Be³⁺ in a spherical cavity: Temple and Lehmann bounds

In atomic units, H = −½∇² − 4/r acts in the 3D continuum region r < 4, with ψ = 0 at r = 4. Enclose E, the lowest level with ℓ = 2. Levels are counted within that sector.

Bounds, including intermediate ones, are rounded outwards (lower ones down, upper ones up). Gaps and percentages come from the printed numbers.

If E < ρ ≤ E₂, the second level, then (H − E)(H − ρ) ≥ 0. That gives Temple's E ≥ ⟨H⟩ − variance/(ρ − ⟨H⟩) whenever ⟨H⟩ < ρ. Removing the wall at r = 4 lowers every level, to the Coulomb level n = 2 + 2 = 4, so E₂ ≥ −4²/(2·4²) = −0.5000. A share 0.59 of the kinetic energy holds −4/r above its level n = 3, −(8/9)/0.59. The other 0.41 sees the empty cavity, whose second level exceeds 2.584, so E₂ ≥ 0.41·2.584 − (8/9)/0.59 ≥ −0.4472. The tangent 4/r ≤ (21/8)/r² + 32/21 turns the empty cavity's Bessel order 5/2 into 1. That function's second positive zero exceeds 7.015, so E₂ ≥ 7.015²/32 − 32/21 ≥ 0.01401. Rounding down, take ρ = 0.

Put r = 4x and write the radial function as r² f(x). On 0 < x < 1,
  Hf = [−x f″ − 6f′ − 32f]/(32x).
The measure is x⁶ dx, and f needs f(1) = 0. The first three basis functions are
  f₁ = 1 − x,  Hf₁ = −(13/16)/x + 1
  f₂ = x − x²,  Hf₂ = −(3/16)/x − 9/16 + x
  f₃ = x² − x³,  Hf₃ = −7/16 − (1/4)x + x²
i, j | ⟨fᵢ, fⱼ⟩ | ⟨fᵢ, Hfⱼ⟩ | ⟨Hfᵢ, Hfⱼ⟩
1, 1 | 1/252 | −1/672 | 109/26880
1, 2 | 1/360 | −5/8064 | 71/17920
2, 2 | 1/495 | −1/20160 | 347/80640
1, 3 | 1/495 | −1/5760 | 131/32256
2, 3 | 1/660 | 1/4224 | 379/80640
3, 3 | 1/858 | 7/15840 | 337/63360

Alone, f₁ has ⟨H⟩ = −3/8 ≈ −0.375 and variance 0.8813. Subtracting 0.8813/0.375 ≈ 2.35 gives E ≥ −2.73.
The 2×2 secular equation 5376ε² − 4320ε − 5555 = 0 has roots −0.69125 and 1.4949 (rounded up), so E ≤ −0.69125. Lehmann's vector, which maximizes the Temple bound, is near
  f = 4f₁ − 3f₂ = 4 − 7x + 3x²,
  Hf = −(43/16)/x + 91/16 − 3x,
with ⟨H⟩ = −2079/3328 ≈ −0.625 and variance 0.1774. Subtracting 0.1774/0.625 ≈ 0.284 gives E ≥ −0.909.
The 3×3 secular equation 28672ε³ − 129536ε² − 42592ε + 57057 = 0 has roots −0.76981, 0.54507 and 4.7427 (rounded up), so E ≤ −0.76981. Lehmann's vector is near
  f = 9f₁ − 14f₂ + 6f₃ = 9 − 23x + 20x² − 6x³,
  Hf = −(75/16)/x + 57/4 − (31/2)x + 6x²,
with ⟨H⟩ = −23959/33128 ≈ −0.7232 and variance 0.08328. Subtracting 0.08328/0.7232 ≈ 0.1152 gives E ≥ −0.839.

More polynomials close the gap, which is given relative to Δ = E₂ − E ≈ 1.22:
functions | Ritz upper | Temple with Ritz's vector | Lehmann lower | gap/Δ | seconds
1 | −0.3 | −2.8 | −2.8 | 2.0 | 0.002
2 | −0.69 | −1.24 | −0.90 | 0.17 | 0.002
3 | −0.769 | −0.962 | −0.830 | 0.050 | 0.004
4 | −0.785 | −0.824 | −0.802 | 0.014 | 0.007
6 | −0.78691 | −0.78721 | −0.78705 | 1.1e-4 | 0.006
8 | −0.78691814 | −0.78691862 | −0.78691835 | 1.7e-7 | 0.009
11 | −0.7869181486492 | −0.7869181486536 | −0.7869181486509 | 1.4e-12 | 0.02

The lower bound that each floor gives, with three functions (the last is min Hψ/ψ for a polynomial with one node):
floor | ρ | Lehmann
free atom | −0.5 | −0.9861
shared kinetic energy | −0.4472 | −0.9468
inverse-square tangent | 0.01401 | −0.8282
local energy | 0.43 | −0.7886
At ρ = 0, raising the lower bound from −0.830 to −0.7869181486509 closes 71% of the 3-function gap.

Local-energy bounds on the same level with ∂ψ/∂r = −σψ at r = 4:
σ | lower | upper
0 | −1.0050 | −1.0049
0.2 | −0.9614 | −0.9613
2 | −0.8427 | −0.8426
∞ (ψ = 0) | −0.7870 | −0.7869